The cost of spin 4 in V¹⁵⁺

In atomic units and in the continuum, eight electrons around a fixed charge 23 have H = Σ (pᵢ²/2 − 23/rᵢ) + Σ 1/rᵢⱼ, with 28 pairs. E is the lowest energy, and E′ the lowest with 8 spins up and 0 down (total spin 4). Bound Δ = E′ − E.

Final and intermediate bounds are rounded outwards (lower ones down, upper ones up), with their coefficients rounded in the safe direction. Percentages come from the printed numbers.

1. Bare shells. Each spin has n² places at −529/(2n²). Freely filled, the shells hold 2, 6. At spin 4 they hold 1, 4, 3 up. Without repulsion,
E ≥ −(529/2)·(2 + 6/4) = −3703/4 ≥ −925.8,
E′ ≥ −(529/2)·(1 + 4/4 + 3/9) = −3703/6 ≥ −617.2.

2. Screened shells. Let v = δ/(e^(δr) − 1). Lowering the centrifugal 1/r² to v² + δv makes −23v solvable (Eckart), with levels −(23/n − nδ/2)²/2 for all ℓ < n. Once n²δ ≥ 46 a level counts as 0, which is higher. The two fillings give at least
S = −(23 − δ/2)² − 3(23/2 − δ)² = −3703/4 + 92δ − 13δ²/4;
S′ = −(1/2)(23 − δ/2)² − 2(23/2 − δ)² − (3/2)(23/3 − 3δ/2)² = −3703/6 + 92δ − 11δ²/2.
A cloud with potential Q(1/r − v) turns p²/2 − 23/r into Q/23 of the screened operator plus 1 − Q/23 of the bare one, and each is filled separately.

3. Onsager's inequality. The kernel (1 − e^(−μr))/r < 1/r is positive definite, and completing its square about a potential u(r)/r with u(0) = 0 gives Σ 1/rᵢⱼ ≥ Σ u(rᵢ)/rᵢ − ½∫(u′² + u″²/μ²)dr − 4μ. For u = Q(1 − rv) the integral term is Q²(δ + δ³/(5μ²))(15 − π²)/36, and (15 − π²)/36 < 1/7. Here and below, the rows show each energy's best Q from a scan of integers, and one other.
Q = 8, μ = 0.97δ: E ≥ (8/23)S − (15/23)·925.8 − (64/7 + 64/(35·0.97²) + 8·0.97/2)δ ≥ −925.8 + 17.03δ − 1.131δ², at least −861.7 for δ = 7.5.
Q = 9, μ = δ: E ≥ (9/23)S − (14/23)·925.8 − (81/7 + 81/(35·1²) + 8·1/2)δ ≥ −925.8 + 18.11δ − 1.272δ², at least −861.4 for δ = 7.1.
Q = 8, μ = 0.97δ: E′ ≥ (8/23)S′ − (15/23)·617.2 − (64/7 + 64/(35·0.97²) + 8·0.97/2)δ ≥ −617.2 + 17.03δ − 1.914δ², at least −579.4 for δ = 4.4.
Q = 9, μ = δ: E′ ≥ (9/23)S′ − (14/23)·617.2 − (81/7 + 81/(35·1²) + 8·1/2)δ ≥ −617.2 + 18.11δ − 2.153δ², at least −579.2 for δ = 4.2.

4. Trial states. For this bound, take the fillings 1s² 2p⁶ and 1s¹ 2p³ 2s¹ 3d³, which needn't be the atom's own. Average over determinants and drop exchange. By Newton's theorem each pair repels by at most ⟨1/r⟩ of its later member, so each subshell sees a point charge Z* and can be hydrogenic. Within a nodeless one there is a further factor 1 − C(4n, 2n)/16ⁿ, at most 5/8 for 1s, 0.73 for 2p and 0.78 for 3d. Some combination of hydrogenic 1s and 2s is orthogonal to the 1s already chosen, and serves as 2s with energy at most −Z*²/8.
1s²: Z* = 23 − 5/16 = 22.6875, energy −2·22.6875²/2 ≤ −514.7
2p⁶: Z* = 23 − 2 − 2.5·0.73 = 19.175, energy −6·19.175²/8 ≤ −275.7
The sum gives E ≤ −790.4.
1s¹ (1↑, 0↓): Z* = 23, energy −23²/2 = −264.5
2p³ (3↑, 0↓): Z* = 23 − 1 − 0.73 = 21.27, energy −3·21.27²/8 ≤ −169.6
2s¹ (1↑, 0↓): Z* = 23 − 4 = 19, energy −19²/8 ≤ −45.1
3d³ (3↑, 0↓): Z* = 23 − 5 − 0.78 = 17.22, energy −3·17.22²/18 ≤ −49.4
The sum gives E′ ≤ −528.6.

Result: Δ ≥ 790.4 − 579.2 = 211.2 and Δ ≤ 861.4 − 528.6 = 332.8. So the ground state of V¹⁵⁺ has spin at most 3. The bare shells already prove this, with Δ ≥ 173.2. The interval from 211.2 to 332.8 is 39.4% as wide as the bare value of Δ, which step 1 puts at 925.8 − 617.2 = 308.6. A numerical mean field gives −803.0 and −546.2, so Δ ≈ 256.8 (uncertified).

Second case. E is the lowest energy, and E′ the lowest with 7 spins up and 1 down (total spin at least 3).

1. Bare shells. Each spin has n² places at −529/(2n²). Freely filled, the shells hold 2, 6. At spin 3 they hold 1, 4, 2 up and 1 down. Without repulsion,
E ≥ −(529/2)·(2 + 6/4) = −3703/4 ≥ −925.8,
E′ ≥ −(529/2)·(2 + 4/4 + 2/9) = −15341/18 ≥ −852.3.

2. Screened shells. The two fillings give at least
S = −(23 − δ/2)² − 3(23/2 − δ)² = −3703/4 + 92δ − 13δ²/4;
S′ = −(23 − δ/2)² − 2(23/2 − δ)² = −1587/2 + 69δ − 9δ²/4, if δ ≥ 46/9, which unbinds n = 3 and leaves 2 of the 8 at zero energy.

3. Onsager's inequality. The kernel (1 − e^(−μr))/r < 1/r is positive definite, and completing its square about a potential u(r)/r with u(0) = 0 gives Σ 1/rᵢⱼ ≥ Σ u(rᵢ)/rᵢ − ½∫(u′² + u″²/μ²)dr − 4μ.
Q = 8, μ = 0.97δ: E ≥ (8/23)S − (15/23)·925.8 − (64/7 + 64/(35·0.97²) + 8·0.97/2)δ ≥ −925.8 + 17.03δ − 1.131δ², at least −861.7 for δ = 7.5.
Q = 9, μ = δ: E ≥ (9/23)S − (14/23)·925.8 − (81/7 + 81/(35·1²) + 8·1/2)δ ≥ −925.8 + 18.11δ − 1.272δ², at least −861.4 for δ = 7.1.
Q = 8, μ = 0.97δ: E′ ≥ (8/23)S′ − (15/23)·852.3 − (64/7 + 64/(35·0.97²) + 8·0.97/2)δ ≥ −831.9 + 9.033δ − 0.7827δ², at least −805.9 for δ = 5.8.
Q = 9, μ = δ: E′ ≥ (9/23)S′ − (14/23)·852.3 − (81/7 + 81/(35·1²) + 8·1/2)δ ≥ −829.3 + 9.114δ − 0.8805δ², at least −805.8 for δ = 5.2.

4. Trial states.
1s²: Z* = 23 − 5/16 = 22.6875, energy −2·22.6875²/2 ≤ −514.7
2p⁶: Z* = 23 − 2 − 2.5·0.73 = 19.175, energy −6·19.175²/8 ≤ −275.7
The sum gives E ≤ −790.4.
1s²: Z* = 23 − 5/16 = 22.6875, energy −2·22.6875²/2 ≤ −514.7
2p³ (3↑, 0↓): Z* = 23 − 2 − 0.73 = 20.27, energy −3·20.27²/8 ≤ −154.0
2s¹ (1↑, 0↓): Z* = 23 − 5 = 18, energy −18²/8 = −40.5
3d² (2↑, 0↓): Z* = 23 − 6 − 0.5·0.78 = 16.61, energy −2·16.61²/18 ≤ −30.6
The sum gives E′ ≤ −739.8.

Result: Δ ≥ 790.4 − 805.8 = −15.4 and Δ ≤ 861.4 − 739.8 = 121.6. The first says less than the trivial Δ ≥ 0, so these bounds don't exclude spin 3 from the ground state. The interval from 0 to 121.6 is 165% as wide as the bare value of Δ, which step 1 puts at 925.8 − 852.3 = 73.5. A numerical mean field gives −803.0 and −755.5, so Δ ≈ 47.5 (uncertified).

Third case. The cost of spin 3 in Cu²¹⁺. Eight electrons around a fixed charge 29 have H = Σ (pᵢ²/2 − 29/rᵢ) + Σ 1/rᵢⱼ, with 28 pairs. E is the lowest energy, and E′ the lowest with 7 spins up and 1 down (total spin at least 3).

1. Bare shells. Each spin has n² places at −841/(2n²). Freely filled, the shells hold 2, 6. At spin 3 they hold 1, 4, 2 up and 1 down. Without repulsion,
E ≥ −(841/2)·(2 + 6/4) = −5887/4 ≥ −1471.8,
E′ ≥ −(841/2)·(2 + 4/4 + 2/9) = −24389/18 ≥ −1355.0.

2. Screened shells. The two fillings give at least
S = −(29 − δ/2)² − 3(29/2 − δ)² = −5887/4 + 116δ − 13δ²/4;
S′ = −(29 − δ/2)² − 2(29/2 − δ)² = −2523/2 + 87δ − 9δ²/4, if δ ≥ 58/9, which unbinds n = 3 and leaves 2 of the 8 at zero energy.

3. Onsager's inequality. The kernel (1 − e^(−μr))/r < 1/r is positive definite, and completing its square about a potential u(r)/r with u(0) = 0 gives Σ 1/rᵢⱼ ≥ Σ u(rᵢ)/rᵢ − ½∫(u′² + u″²/μ²)dr − 4μ.
Q = 8, μ = 0.97δ: E ≥ (8/29)S − (21/29)·1471.8 − (64/7 + 64/(35·0.97²) + 8·0.97/2)δ ≥ −1471.8 + 17.03δ − 0.8966δ², at least −1391.0 for δ = 9.5.
Q = 9, μ = δ: E ≥ (9/29)S − (20/29)·1471.8 − (81/7 + 81/(35·1²) + 8·1/2)δ ≥ −1471.8 + 18.11δ − 1.009δ², at least −1390.6 for δ = 9.
Q = 8, μ = 0.97δ: E′ ≥ (8/29)S′ − (21/29)·1355.0 − (64/7 + 64/(35·0.97²) + 8·0.97/2)δ ≥ −1329.3 + 9.033δ − 0.6207δ², at least −1296.5 for δ = 7.3.
Q = 9, μ = δ: E′ ≥ (9/29)S′ − (20/29)·1355.0 − (81/7 + 81/(35·1²) + 8·1/2)δ ≥ −1326.0 + 9.114δ − 0.6983δ², at least −1296.3 for δ = 6.5.

4. Trial states.
1s²: Z* = 29 − 5/16 = 28.6875, energy −2·28.6875²/2 ≤ −822.9
2p⁶: Z* = 29 − 2 − 2.5·0.73 = 25.175, energy −6·25.175²/8 ≤ −475.3
The sum gives E ≤ −1298.2.
1s²: Z* = 29 − 5/16 = 28.6875, energy −2·28.6875²/2 ≤ −822.9
2p³ (3↑, 0↓): Z* = 29 − 2 − 0.73 = 26.27, energy −3·26.27²/8 ≤ −258.7
2s¹ (1↑, 0↓): Z* = 29 − 5 = 24, energy −24²/8 = −72
3d² (2↑, 0↓): Z* = 29 − 6 − 0.5·0.78 = 22.61, energy −2·22.61²/18 ≤ −56.8
The sum gives E′ ≤ −1210.4.

Result: Δ ≥ 1298.2 − 1296.3 = 1.9 and Δ ≤ 1390.6 − 1210.4 = 180.2. So the ground state of Cu²¹⁺ has spin at most 2. The bare shells alone give Δ ≥ −56.8, so the proof needs the screening. The interval from 1.9 to 180.2 is 153% as wide as the bare value of Δ, which step 1 puts at 1471.8 − 1355.0 = 116.8. A numerical mean field gives −1314.9 and −1231.4, so Δ ≈ 83.5 (uncertified).